Casimir bounds for a Heisenberg magnet on an infinite decorated chain of four sites per cell

Site i has spin sᵢ and spin vector Sᵢ (ħ = 1). H is the sum of h over all shifts of the site numbers by multiples of 4. Enclose the ground-state energy per cell, e₀, for
  (a) h = S₁·S₄ + S₁·S₅ + S₂·S₃ + S₂·S₄ + S₄·S₆ + S₄·S₇, with spin 1/2 on sites 1 and 2; 5/2 on sites 3 and 4
  (b) h = 4S₁·S₄ + 4S₁·S₅ + 4S₂·S₃ + 3S₂·S₄ + 3S₄·S₆ + 3S₄·S₇, with spin 3/2 on sites 1, 2 and 3; 1/2 on site 4

Bounds are rounded outwards (lower ones down, upper ones up). Percentages come from the rounded numbers as printed.

(a) Giving each term its own lowest eigenvalue, e₀ ≥ −33/2. Larger blocks can do better, and the addition of angular momenta solves some of them. Translates of a term count as the same term.

If the spins of two groups of sites add up to p ≥ q, the scalar product of their spin vectors is at least −q(p + 1). Allowing stars (a site with some of its neighbours), write h as the sum of the left sides in
  (1/2)S₅·(S₁ + S₈ + S₉) ≥ −(1/2)·(1/2)·(9/2) = −9/8
  (1/2)S₆·(S₄ + S₇ + S₈) ≥ −(1/2)·(1/2)·(17/2) = −17/8
  (1/2)S₇·(S₄ + S₆) ≥ −(1/2)·(5/2)·4 = −5
  (1/2)S₄·(S₁ + S₂ + S₆ + S₇) ≥ −(1/2)·(5/2)·5 = −25/4
The shared terms add up: (1/2)·2 = 1 for S₁·S₅; 1/2 + 1/2 = 1 for S₁·S₄, S₄·S₆, S₂·S₃, S₂·S₄, S₄·S₇. So e₀ ≥ −29/2 = −14.5.

Over all pairs of a group with total spin S, Σ Sᵢ·Sⱼ = [S(S+1) − Σ sᵢ(sᵢ+1)]/2. Allowing fully connected groups, write h as the sum of the left sides in
  (1/2)S₂·S₄ ≥ −(1/2)·(1/2)·(7/2) = −7/8
  (1/2)S₅·(S₁ + S₈ + S₉) ≥ −9/8
  (1/2)S₄·(S₁ + S₂) ≥ −(1/2)·1·(7/2) = −7/4
  S₄·S₆ + S₄·S₇ + S₆·S₇ ≥ (3/4 − 2·(35/4) − 3/4)/2 = −35/4
Here 1/2 + 1/2 = 1 for S₂·S₄, S₁·S₄; (1/2)·2 = 1 for S₁·S₅. So e₀ ≥ −25/2 = −12.5.

For an upper bound, take the state, repeated every eight sites, with
  S₄ and S₁ + S₇ (spin 3) coupled to spin 1/2 up, with scalar product −10 and ⟨S₁ᶻ⟩ = 2/9, ⟨S₄ᶻ⟩ = −5/6, ⟨S₇ᶻ⟩ = 10/9
  S₈ and S₅ + S₆ + S₁₁ (spin 7/2) coupled to spin 1 down, with scalar product −45/4 and ⟨S₅ᶻ⟩ = ⟨S₆ᶻ⟩ = −9/28, ⟨S₈ᶻ⟩ = 5/4, ⟨S₁₁ᶻ⟩ = −45/28
  S₂ᶻ = 1/2
In a group of sites at its largest spin p, Sᵢ acts as sᵢ/p times the group's spin, and an inner bond gives sᵢsⱼ. The moments follow from a rule: if spins p and q are coupled to total spin S with Sᶻ = S, the first has the mean z component [S(S+1) + p(p+1) − q(q+1)]/(2S + 2). A bond between separate factors of the state gives ⟨Sᵢᶻ⟩⟨Sⱼᶻ⟩. Two cells give e₀ ≤ [−5/3 + (2/9)·(−9/28) + (1/2)·(−45/28) + (1/2)·(−5/6) + (−5/6)·(−9/28) − 25/3 − 45/28 + (−9/28)·(2/9) + (−9/28)·(10/9) − 45/28 + (5/4)·(1/2) − 225/28]/2 = −3709/336 ≤ −11.0386.

Hence −12.5 ≤ e₀ ≤ −11.0386, a gap of 13% of the trial energy's depth below the spectrum's mean (at 0).

(b) Term by term, e₀ ≥ −185/4.

Allowing stars, write h as the sum of the left sides in
  2S₂·S₃ ≥ −2·(3/2)·(5/2) = −15/2
  2S₅·(S₁ + S₈ + S₉) ≥ −2·(3/2)·(9/2) = −27/2
  S₆·(S₄ + S₇ + S₈) ≥ −(3/2)·(7/2) = −21/4
  S₇·(S₄ + S₆) ≥ −(3/2)·3 = −9/2
  2S₄·(S₁ + S₂ + S₆ + S₇) ≥ −2·(1/2)·7 = −7
Here 2 + 1 + 1 = 4 for S₂·S₃; 2·2 = 4 for S₁·S₅; 2 + 2 = 4 for S₁·S₄; 1 + 2 = 3 for S₄·S₆, S₂·S₄, S₄·S₇. So e₀ ≥ −151/4 = −37.75.

Allowing fully connected groups, write h as the sum of the left sides in
  2S₅·(S₁ + S₈ + S₉) ≥ −27/2
  S₂·(S₃ + S₄) ≥ −9/2
  2S₄·(S₁ + S₂) ≥ −2·(1/2)·4 = −4
  3[S₄·S₆ + S₄·S₇ + S₆·S₇] ≥ 3(3/4 − 3/4 − 2·(15/4))/2 = −45/4
Here 2·2 = 4 for S₁·S₅; 2 + 2 = 4 for S₁·S₄; 1 + 3 = 4 for S₂·S₃; 1 + 2 = 3 for S₂·S₄. So e₀ ≥ −133/4 = −33.25.

For an upper bound, take the state, repeated every eight sites, with
  S₂ and S₃ + S₄ (spin 2) coupled to spin 1/2 up, with scalar product −9/2 and ⟨S₂ᶻ⟩ = −1/2, ⟨S₃ᶻ⟩ = 3/4, ⟨S₄ᶻ⟩ = 1/4
  S₇ + S₈ (spin 2) and S₆ coupled to spin 1/2 down, with scalar product −9/2 and ⟨S₆ᶻ⟩ = 1/2, ⟨S₇ᶻ⟩ = −3/4, ⟨S₈ᶻ⟩ = −1/4
  S₁ᶻ = −3/2, S₅ᶻ = 3/2
Two cells give e₀ ≤ [4·(−3/2)·(1/4) + 4·(−3/2)·(3/2) + 4·(−27/8) + 3·(−9/8) + 3·(1/4)·(1/2) + 3·(1/4)·(−3/4) + 4·(3/2)·(−1/4) + 4·(3/2)·(−3/2) + 4·(−27/8) + 3·(−9/8) + 3·(−1/4)·(−1/2) + 3·(−1/4)·(3/4)]/2 = −441/16 = −27.5625.

Hence −33.25 ≤ e₀ ≤ −27.5625, a gap of 21% of the trial energy's depth below the spectrum's mean (at 0).